Is Seidl's plan optimal for three electrons with a softened Coulomb repulsion?

On a continuous line, the unit cells from x = 0 to 7 have constant densities ρ = A 0.1, B 0.1, C 0.2, D 0.3, E 0.5, F 0.9, G 0.9. Pairs at distance d repel with w = 1/√(d² + 2.25). V is the least mean repulsion of any plan, a joint distribution of the 3 positions with density ρ.

Bounds on V are rounded outwards (lower ones down, upper ones up), and percentages come from the printed numbers. Numbers after “at least” are rounded down, and those after “within” up, as is the constant κ.

With ∫xρ = 14.8 and ∫x²ρ = 80.80, the mean d² of a pair is at most (80.80 − 219.04/3) ≈ 7.79, which would need a fixed centre of mass. As w is falling and convex in d², V ≥ 0.946.

The running totals of ρ are 0.1, 0.2, 0.4, 0.7, 1.2, 2.1, 3. Seidl's plan puts particles where they reach t, t + 1 and t + 2, for t uniform in (0, 1), moving linearly through
t | positions | repulsion, at the unrounded positions
0 | 0, 4.6, 5.89 | 0.877
0.1 | 1, 4.8, 6 | 0.957
0.2 | 2, 5, 6.11 | 1.062
0.4 | 3, 5.22, 6.33 | 1.182
0.7 | 4, 5.56, 6.67 | 1.325
1 | 4.6, 5.89, 7 | 1.395
Integrating over t gives V ≤ 1.198870. The plan would be optimal if w were convex in d, but w is concave below d ≈ 1.06. The tangent at d = 1.91 stays under w down to 0, and using it on that stretch makes w convex and gives V ≥ 1.179762. The two differ because neighbours come within 1.12.

A plan on cell centres becomes a continuous one, with the same distances, when all particles slide together across their cells. This one gives V ≤ 1.233:
probability | cells | d | repulsion, rounded
0.1 | AEG | 4, 6, 2 | 0.234 + 0.162 + 0.400 = 0.796
0.1 | BEG | 3, 5, 2 | 0.298 + 0.192 + 0.400 = 0.890
0.1 | CFF | 3, 3, 0 | 0.298 + 0.298 + 0.667 = 1.263
0.1 | CFG | 3, 4, 1 | 0.298 + 0.234 + 0.555 = 1.087
0.3 | DFG | 2, 3, 1 | 0.400 + 0.298 + 0.555 = 1.253
0.3 | EFG | 1, 2, 1 | 0.555 + 0.400 + 0.555 = 1.510

For a lower bound, take any plan and round each coordinate up or down at random, independently and without bias, to a mesh of spacing h. That adds a variance of h²/6 on average, so if w″ ≤ κ the repulsion rises by at most κh²/6 for each pair, or κh²/2 in all. Here w″ peaks at d² = 3.375, and κ = 0.06 suffices. Whatever the plan, each cell's weight goes equally to its ends, giving node occupations m. So for any potential u on the nodes, the rounded plan costs at least the mesh bound, Σmu + min(repulsion − Σu), minimized over all their configurations. For h = 1, with an optimal u rounded:
x = 0, 1, 2, 3, 4, 5, 6, 7: m = 0.05, 0.1, 0.15, 0.25, 0.4, 0.7, 0.9, 0.45; u = 0, 0.072, 0.179, 0.34, 0.559, 0.773, 0.773, 0.559
Rounded down, Σmu is 1.831 and the minimum is −0.6384, with particles at 4, 6 and 6.

Finer meshes, with upper bounds from sliding plans across cells of side h (the best of which stands for V in gap/V), give
h | nodes | mesh bound | κh²/2, rounded up | V ≥ | V ≤ | gap/V | time
1 | 8 | 1.192 | 0.030 | 1.162 | 1.233 | 5.9% | 0.01 s
1/2 | 15 | 1.1968 | 0.0075 | 1.1893 | 1.2078 | 1.5% | 0.01 s
1/4 | 29 | 1.1972 | 0.0019 | 1.1953 | 1.2011 | 0.48% | 0.02 s
1/8 | 57 | 1.19827 | 0.00047 | 1.19780 | 1.19906 | 0.11% | 0.06 s
1/16 | 113 | 1.19838 | 0.00012 | 1.19826 | 1.19859 | 0.028% | 0.2 s
1/32 | 225 | 1.198415 | 0.000030 | 1.198385 | 1.198466 | 0.0068% | 2 s

In the finest mesh plan, particles can coincide, and the centre of mass has variance 0.38, against 0.40 in Seidl's. A particle's mean distance to its nearest neighbour, by its cell, is (uncertified)
cell | A | B | C | D | E | F | G
Seidl's plan | 4.20 | 3.40 | 2.61 | 1.89 | 1.33 | 1.13 | 1.12
mesh plan | 4.20 | 3.40 | 2.61 | 1.94 | 1.32 | 1.06 | 1.17

The best of these bounds are 1.198385 ≤ V ≤ 1.198466, so Seidl's plan is too high by at least 0.033%. Changing the range in w = 1/√(d² + s), and taking the better of the mesh h = 1/16 and the bounds from Seidl's plan:
s | V ≥ | V ≤ | Seidl's plan | which is
0.25 | 1.6025 | 1.6026 | 1.6026 | optimal, as the tangent at d = 0.64 leaves w unchanged at all its distances
1 | 1.39723 | 1.39762 | 1.39762 | within 0.028%, but not proved optimal
6.25 | 0.90153 | 0.90164 | 0.90604 | too high by at least 0.48%
20.25 | 0.58646 | 0.58650 | 0.59056 | too high by at least 0.69%